Whole electrons as constraints: HNSi as the Si–N bond stretches, (8e, 8o)

The model geometry is linear, with these bond lengths in Å: Si–N 1.56; N–H 1.01. From there Si–N is set to r = 1.56, 3.1, 3.9 and 5 Å, the pieces moving rigidly. At each point H is the Coulomb Hamiltonian of 8 electrons in the 8 active orbitals of a ¹A₁ CASSCF/cc-pVDZ solution, with 7 inner orbitals (5 a₁, 1 b₁, 1 b₂) kept full. This finite model is defined by its integrals in double precision, and its lower bounds say nothing about the continuum.

The active orbitals are rotated to diagonalize their Löwdin population on one side of the bond, A (N and H), assigned to A if that exceeds ½, and made natural within each side. At 5 Å, A has orbitals 1, 2, 3, 4, 5 and 6 of these (C2v labels), where outer means beyond the valence shells:
1 (a₁): σ on N; N 2s 87%, N 2p 10%
2 (a₁): σ(N–H); N 2p 60%, H 1s 36%
3 (b₁): N 2pπ
4 (b₂): N 2pπ
5 (a₁): σ*(N–H); H 1s 56%, N 2p 29%
6 (a₁): outer σ
7 (b₁): Si 3pπ
8 (b₂): Si 3pπ

E(r) is H's lowest singlet eigenvalue, in millihartree (mEh) from −344.068 hartree, and the stretching energy is E(5 Å) − E(1.56 Å). Do the density-matrix lower bounds share out fractions of an electron, and what does it buy to forbid that?

Energy bounds are rounded outwards (lower ones down, upper ones up). The gaps and percentages that follow come from the printed numbers.

⟨H⟩ is linear in the one- and two-electron density matrices (the moments), so its minimum under conditions that every state obeys is a lower bound, here certified in interval arithmetic. The minimizing moments are called the optimum. With annihilators a, occupations n = a†a and their total N, ⟨B†B⟩ ≥ 0 for any linear combination B of monomials aa (D), a†a† (Q) or a†a (G). For aaa (T1) or a†aa (T2), the three-electron terms cancel in ⟨B†B + BB†⟩ ≥ 0. The moments are spin-invariant, and obey the sum rules ⟨X(N − 8)⟩ = ⟨XS_z⟩ = 0 for X = 1 or a†a.

A count K, meaning a sum of occupations with integer coefficients, has integer eigenvalues, so ⟨(K − j)(K − j − 1)⟩ ≥ 0 for every whole j. This cut is linear in the moments. It says that if ⟨K⟩ has the fractional part f, then K's variance is at least f(1 − f), where G only asks for 0.

Full CI gives a numerically exact trial state Ψ, and a stretching energy of 223.495 mEh. Each lower bound below is followed by its gap to the trial energy, as a share of that. N_A counts the active electrons on A, and is listed by its mean and variance (rounded and uncertified). A ! marks a variance that no state could have.
r | E ≤ | N_A in Ψ | E ≥ by DQG | its N_A | E ≥ by DQG+T1+T2 | its N_A
1.56 Å | −0.283 | 5.504, 0.858 | −14.17 (6.2%) | 5.497, 0.824 | −1.009 (0.32%) | 5.503, 0.852
3.1 Å | 214.531 | 6.007, 0.012 | 201.69 (5.7%) | 6.037, 0.017 ! | 213.853 (0.30%) | 6.018, 0.014 !
3.9 Å | 220.815 | 6.000, 0.001 | 210.88 (4.4%) | 6.002, 0.001 | 220.558 (0.11%) | 6.000, 0.001
5 Å | 223.212 | 6.000, 0.000 | 213.68 (4.3%) | 6.000, 0.000 | 222.982 (0.10%) | 6.000, 0.000
At 5 Å neither optimum clearly breaks the cut for N_A, but other counts can still be too sharp. (A's number of orbitals is 6 at 5 Å but 5 at 1.56 Å, which shifts N_A between rows by itself.)

At 5 Å, Ψ has the leading weights |22110011⟩ 0.979, |20112011⟩ 0.0093, |21111011⟩ 0.0028, |12110111⟩ 0.0027 (digits are occupations), and the mean occupations 1.99, 1.98, 1.00, 1.00, 0.03, 0.01, 1.00, 1.00. The DQG optimum has 1.98, 1.97, 1.00, 1.00, 0.03, 0.01, 1.00, 1.00. A search over coefficients 0 and ±1 now adds, at first one at a time, cuts that are violated by over 0.001 (n with no arrow counts both spins). Each line describes the optimum under the cuts above it, only the first few are shown, and a sum marked ≈ was taken before rounding. From DQG, each line's cut is the best of up to six tried, except an opening one for N_A.

From DQG, where E ≥ 213.68:
K = n₃ + n₄ + n₆↑ has the mean 2.0110 and the variance 0.0068, below 0.0110×0.9890 = 0.0109 (in Ψ, 2.0042 and 0.0042). Imposing ⟨(K − 2)(K − 3)⟩ ≥ 0 gives E ≥ 213.81, with 1.4% of the gap closed.
K = n₁ + n₂ + n₅ + n₆↑ − n₇ − n₈ has the mean 1.9893 and the variance 0.0090, below 0.9893×0.0107 = 0.0106 (in Ψ, 1.9958 and 0.0042). Imposing ⟨(K − 1)(K − 2)⟩ ≥ 0 gains next to nothing.

At 3.1 Å, the orbitals are 1 [σ on N, a₁], 2 [σ(N–H), a₁], 3 [N 2pπ, b₁], 4 [N 2pπ, b₂], 5 [σ*(N–H), a₁], 6 [outer σ, a₁], 7 [Si 3pπ, b₁] and 8 [Si 3pπ, b₂], with the first 6 on A. Ψ has the leading weights |22110011⟩ 0.964, |20112011⟩ 0.0088, |22120010⟩ 0.0046, |22210001⟩ 0.0046, and the mean occupations 1.99, 1.98, 1.00, 1.00, 0.03, 0.01, 1.00, 1.00. The DQG optimum has 1.98, 1.97, 1.02, 1.02, 0.03, 0.02, 0.98, 0.98.

From DQG, where E ≥ 201.69:
K = N_A = n₁ + n₂ + n₃ + n₄ + n₅ + n₆ has the mean 6.037 and the variance 0.017, below 0.037×0.963 = 0.036 (in Ψ, 6.007 and 0.012). Imposing ⟨(K − 6)(K − 7)⟩ ≥ 0 gives E ≥ 202.04, with 2.7% of the gap closed.
K = n₁ + n₂ + n₅ + n₆↓ has the mean 3.9872 and the variance 0.0092, below 0.9872×0.0128 = 0.0126 (in Ψ, 3.9941 and 0.0060). Imposing ⟨(K − 3)(K − 4)⟩ ≥ 0 gives E ≥ 202.13, with 3.4% of the gap closed so far.
K = n₃ + n₄ has the mean 2.0213 and the variance 0.0195, below 0.0213×0.9787 = 0.0208 (in Ψ, 2.0070 and 0.0124). Imposing ⟨(K − 2)(K − 3)⟩ ≥ 0 gains next to nothing.
K = n₂↑ + n₅↑ + n₇↑ − n₂↓ − n₅↓ has the mean 0.4956 and the variance 0.2477, below 0.4956×0.5044 = 0.2500 (in Ψ, 0.4983 and 0.2584). Imposing ⟨K(K − 1)⟩ ≥ 0 gains next to nothing.
K = n₂↑ + n₅↑ + n₈↑ − n₂↓ − n₅↓ has the mean 0.4956 and the variance 0.2457, below 0.4956×0.5044 = 0.2500 (in Ψ, 0.4983 and 0.2584). Imposing ⟨K(K − 1)⟩ ≥ 0 gives E ≥ 202.20, with 4.0% of the gap closed so far.

From DQG+T1+T2, where E ≥ 213.853:
K = N_A = n₁ + n₂ + n₃ + n₄ + n₅ + n₆ has the mean 6.0184 and the variance 0.0137, below 0.0184×0.9816 = 0.0181 (in Ψ, 6.0069 and 0.0124). Imposing ⟨(K − 6)(K − 7)⟩ ≥ 0 gives E ≥ 213.873, with 2.9% of the gap closed.

The lower bounds after up to 25 such cuts each (at most 12 a round), with the share of each gap that the cut for N_A alone closes, and that all of them close (– if the search found none violated by over 0.001 at the start, or there was no gap):
r | DQG and cuts | N_A alone | all cuts | DQG+T1+T2 and cuts | N_A alone | all cuts
1.56 Å | −14.14 (6.2%) | – | 0.2% | −1.009 (0.32%) | – | –
3.1 Å | 202.21 (5.5%) | 2.7% (E ≥ 202.04) | 4.0% | 213.873 (0.29%) | 2.9% (E ≥ 213.873) | 2.9%
3.9 Å | 211.18 (4.3%) | 0.1% (E ≥ 210.89) | 3.0% | 220.558 (0.11%) | – | –
5 Å | 213.99 (4.1%) | – | 3.3% | 222.982 (0.10%) | – | –

At 5 Å, DQG with cuts (9.0 s, the whole search included) is still looser than DQG+T1+T2 without (2.8 s). In this orbital space the stretching energy is at least 213.68 − (−0.283) = 213.963 mEh by DQG, and at least 222.982 − (−0.283) = 223.265 by DQG+T1+T2.